The Neumann gap of a polyomino of 24 squares

· · · · · A · · ·
· · · · · B C D ·
· · · E F G · · ·
· · · · H I · J K
L M N O P Q R S ·
· T · · · U · · ·
· V W X · · · · ·

With ∂ψ/∂n = 0 on the boundary of these 24 unit squares, the continuum −∇² has λ₁ = 0. Bound λ₂. Does the Payne–Weinberger bound for convex regions survive?

Bounds are rounded outwards (lower ones down, upper ones up). Widths and ratios come from the printed bounds.

Let m be the mean of ψ on a square. Over adjacent pairs, Σ(m − m′)² ≤ ∫|∇ψ|², and the variance within the squares is at most ∫|∇ψ|²/π². Adding the variances between and within them gives 1/λ₂ ≤ 1/a + 1/π², where a is the gap of the squares' graph Laplacian.

Dropping GI and IQ leaves a tree. Join every pair of squares by its path. By Cauchy–Schwarz, 24/a is at most the largest total length of the paths through one link.

link | smaller side | sizes | each side's summed distances to it | total length
HP | ABCDEFGHI | 9, 15 | 22, 49 | 9×15 + 15×22 + 9×49 = 906
OP | LMNOTVWX | 8, 16 | 24, 48 | 8×16 + 16×24 + 8×48 = 896
NO | LMNTVWX | 7, 17 | 17, 64 | 7×17 + 17×17 + 7×64 = 856
FH | ABCDEFG | 7, 17 | 14, 65 | 7×17 + 17×14 + 7×65 = 812
MN | LMTVWX | 6, 18 | 11, 81 | 6×18 + 18×11 + 6×81 = 792
PQ | JKQRSU | 6, 18 | 11, 63 | 6×18 + 18×11 + 6×63 = 684
FG | ABCDG | 5, 19 | 8, 83 | 5×19 + 19×8 + 5×83 = 662
MT | TVWX | 4, 20 | 6, 100 | 4×20 + 20×6 + 4×100 = 600
BG | ABCD | 4, 20 | 4, 102 | 4×20 + 20×4 + 4×102 = 568
QR | JKRS | 4, 20 | 6, 82 | 4×20 + 20×6 + 4×82 = 528
TV | VWX | 3, 21 | 3, 120 | 3×21 + 21×3 + 3×120 = 486
RS | JKS | 3, 21 | 3, 102 | 3×21 + 21×3 + 3×102 = 432
VW | WX | 2, 22 | 1, 141 | 2×22 + 22×1 + 2×141 = 348
BC | CD | 2, 22 | 1, 123 | 2×22 + 22×1 + 2×123 = 312
JS | JK | 2, 22 | 1, 123 | 2×22 + 22×1 + 2×123 = 312
WX | X | 1, 23 | 0, 163 | 23 + 163 = 186
CD | D | 1, 23 | 0, 145 | 23 + 145 = 168
JK | K | 1, 23 | 0, 145 | 23 + 145 = 168
AB | A | 1, 23 | 0, 125 | 23 + 125 = 148
LM | L | 1, 23 | 0, 109 | 23 + 109 = 132
EF | E | 1, 23 | 0, 95 | 23 + 95 = 118
QU | U | 1, 23 | 0, 91 | 23 + 91 = 114
HI | I | 1, 23 | 0, 85 | 23 + 85 = 108

So a ≥ 4/151 and λ₂ ≥ 0.0264. The full Laplacian has the diagonal (1, 3, 2, 1, 1, 3, 3, 3, 3, 2, 1, 1, 3, 2, 2, 3, 4, 2, 2, 2, 1, 2, 2, 1). With 0.0457 taken off it, the pivots are 0.954, 1.91, 1.43, 0.255, 0.954, 1.91, 1.18, 2.20, 1.16, 1.95, 0.443, 0.954, 1.91, 1.43, 1.25, 1.33, 1.26, 1.16, −0.012, 5.43, 8.21, 1.10, 1.05, 0.00033. Only S's is negative, so a > 0.0457 and λ₂ ≥ 0.0454. From above, try a bilinear ψ with these corner values:

  ·   ·   ·   ·   · −10 −10   ·   ·   ·
  ·   ·   ·   ·   · −10 −10 −11 −11   ·
  ·   ·   ·  −7  −7  −8  −9 −11 −11   ·
  ·   ·   ·  −7  −7  −7  −7 −10 −10 −10
 17  16  12   7  −2  −5  −7  −9 −10 −10
 17  17  14   6   0  −5  −7  −9  −9   ·
  ·  19  21  23  24  −6  −6   ·   ·   ·
  ·  21  22  23  24   ·   ·   ·   ·   ·

Summed from A to X, ∫|∇ψ|² = (0 + 16 + 16 + 0 + 0 + 4 + 16 + 96 + 16 + 4 + 0 + 4 + 88 + 264 + 348 + 106 + 24 + 24 + 4 + 148 + 10 + 28 + 16 + 6)/6 = 619/3, ∫ψ² = (3600 + 3088 + 3790 + 4356 + 1764 + 1894 + 2170 + 1038 + 1528 + 3424 + 3600 + 10102 + 7876 + 3552 + 444 + 376 + 1308 + 2316 + 3082 + 11410 + 1300 + 15514 + 17830 + 19884)/36 = 62623/18 and ∫ψ = 2. Without its mean, ψ gives λ₂ ≤ 0.0594. On triangles of diameter h, Crouzeix–Raviart elements with Liu's correction, and conforming linear ones, give these lower and upper bounds:

h | edges | lower | upper | width/upper | time
1 | 167 | 0.0491 | 0.0591 | 17% | 8 ms
1/2 | 622 | 0.0516 | 0.0557 | 7.4% | 20 ms
1/4 | 2396 | 0.0528 | 0.0545 | 3.1% | 40 ms
1/8 | 9400 | 0.05328 | 0.05392 | 1.2% | 0.3 s (also bounding λ₃ to λ₆)

The farthest corners are 7 apart across and 6 in height. For a convex region, Payne and Weinberger would give λ₂ ≥ π²/85 = 0.116. Here that is false: it is 2.15 times the upper bound 0.05392, and the bilinear trial state already refutes it.